A donor off centre in a square quantum well

An electron between hard walls at z = 0 and 1 has H = ½p² − 1/r, with r measured from z = 0.375 on the axis, in effective atomic units. In the continuum, enclose E, the lowest level with L_z = 0, measured from ½π².

Bounds are rounded outwards (lower ones down, upper ones up), with the costs Δ rounded down, and θ and the lowest K up. Percentages come from the printed bounds, and the one after “at most” is rounded up.

With ρ the distance in the plane, 1/r ≤ 1/ρ gives the two-dimensional level n = 1/2, E ≥ −2.

Subband n is sin(nπz). The next six subbands, 2, 3, 4, 5, 6 and 7, cost 3, 8, 15, 24, 35 and 48 times ½π² more than the lowest, or at least Δ = 14.8, 39.4, 74, 118, 172 and 236. Hydrogen's ground state gives ⟨1/r⟩ ≤ √(2⟨K⟩) for the whole kinetic energy K. The ratio of that bound to K's excess over the threshold falls as K grows. So in the higher subbands it is greatest at their lowest K, about 19.8, where it's √39.6/14.8 ≤ θ = 0.43. So 0.57Δ is left after the attraction. Let V(ρ) be the elements of 1/r from the lowest subband, with V₁ the diagonal one. Keeping that subband alone, the planar well of depth V₁ bounds E from above. Completing a square with each higher subband's remaining cost gives the deeper well W = V₁ + ΣV²/(0.57Δ), which bounds it from below. The table shows three of the V. Its W sums five, unrounded, and charges the rest of the variance to the sixth Δ.
ρ | 1/ρ | V₁ | V to 2 | V to 3 | V to 4 | variance of 1/r | W | 0.72/ρ + 0.46
0.04 | 25.0 | 8.71 | 3.7 | −2.3 | −3.5 | 42 | 11.0 | 18.5
0.06 | 16.7 | 7.38 | 2.8 | −1.8 | −2.4 | 20 | 8.62 | 12.5
0.09 | 11.1 | 6.10 | 2.0 | −1.3 | −1.4 | 8.1 | 6.68 | 8.46
0.1 | 10.0 | 5.77 | 1.8 | −1.2 | −1.2 | 6.3 | 6.24 | 7.66
0.2 | 5.00 | 3.80 | 0.73 | −0.51 | −0.31 | 0.89 | 3.88 | 4.06
0.3 | 3.33 | 2.83 | 0.36 | −0.27 | −0.098 | 0.21 | 2.85 | 2.86
0.5 | 2.00 | 1.85 | 0.12 | −0.095 | −0.013 | 0.024 | 1.86 | 1.90
0.8 | 1.25 | 1.21 | 0.037 | −0.030 | −4.0e-4 | 0.0022 | 1.21 | 1.36
1 | 1.00 | 0.978 | 0.020 | −0.016 | 3.6e-4 | 6.7e-4 | 0.978 | 1.18
2 | 0.500 | 0.497 | 0.0027 | −0.0023 | 1.7e-4 | 1.3e-5 | 0.497 | 0.820
The last column is proved to exceed W, so E ≥ −0.46 − 0.72²/(2·0.5²) ≥ −1.50. The mean squared separation along z is 1·(19/192 − 0.5/π²) ≈ 0.048298, so far out V₁ ≈ 1/ρ − 0.0241/ρ³.

Fine staircases put V₁'s level between −1.1119 and −1.1058, so E ≤ −1.1058. All the V² add up to the variance of 1/r in the lowest subband, so W's sum can stop after a few terms, with the remainder charged to the next Δ:
terms | next Δ | lower | gap/binding | seconds
0 | 14.8 | −1.2493 | 13% | 0.7
1 | 39.4 | −1.1854 | 7.2% | 0.6
2 | 74 | −1.1722 | 6.0% | 0.7
3 | 118 | −1.1689 | 5.7% | 0.6
5 | 236 | −1.1664 | 5.5% | 0.6
So one subband misses at most 5.5% of the binding energy, which is taken at the upper bound. The staircases' own error is 10% of the last gap.

The one-subband state has ⟨ρ⟩ ≈ 0.777 and ⟨V₁⟩ ≈ 1.83, and ⟨V²⟩/Δ is 0.31/14.8 ≈ 0.021 for 2, 0.13/39.4 ≈ 0.0033 for 3, 0.21/74 ≈ 0.0028 for 4, 0.013/118 ≈ 1.1e-4 for 5 and 0.050/172 ≈ 2.9e-4 for 6 (uncertified).

Moving the donor (at the centre only odd n couple):
its z | θ | lower | upper | gap/binding
0.5 | 0.24 | −1.2041 | −1.1749 | 2.5%
0.375 | 0.43 | −1.1664 | −1.1058 | 5.5%
0.25 | 0.43 | −1.0099 | −0.9486 | 6.5%
0.125 | 0.43 | −0.8171 | −0.7905 | 3.4%
0 | 0.43 | −0.68182 | −0.67231 | 1.4%
−0.25 | 0.43 | −0.52948 | −0.52634 | 0.60%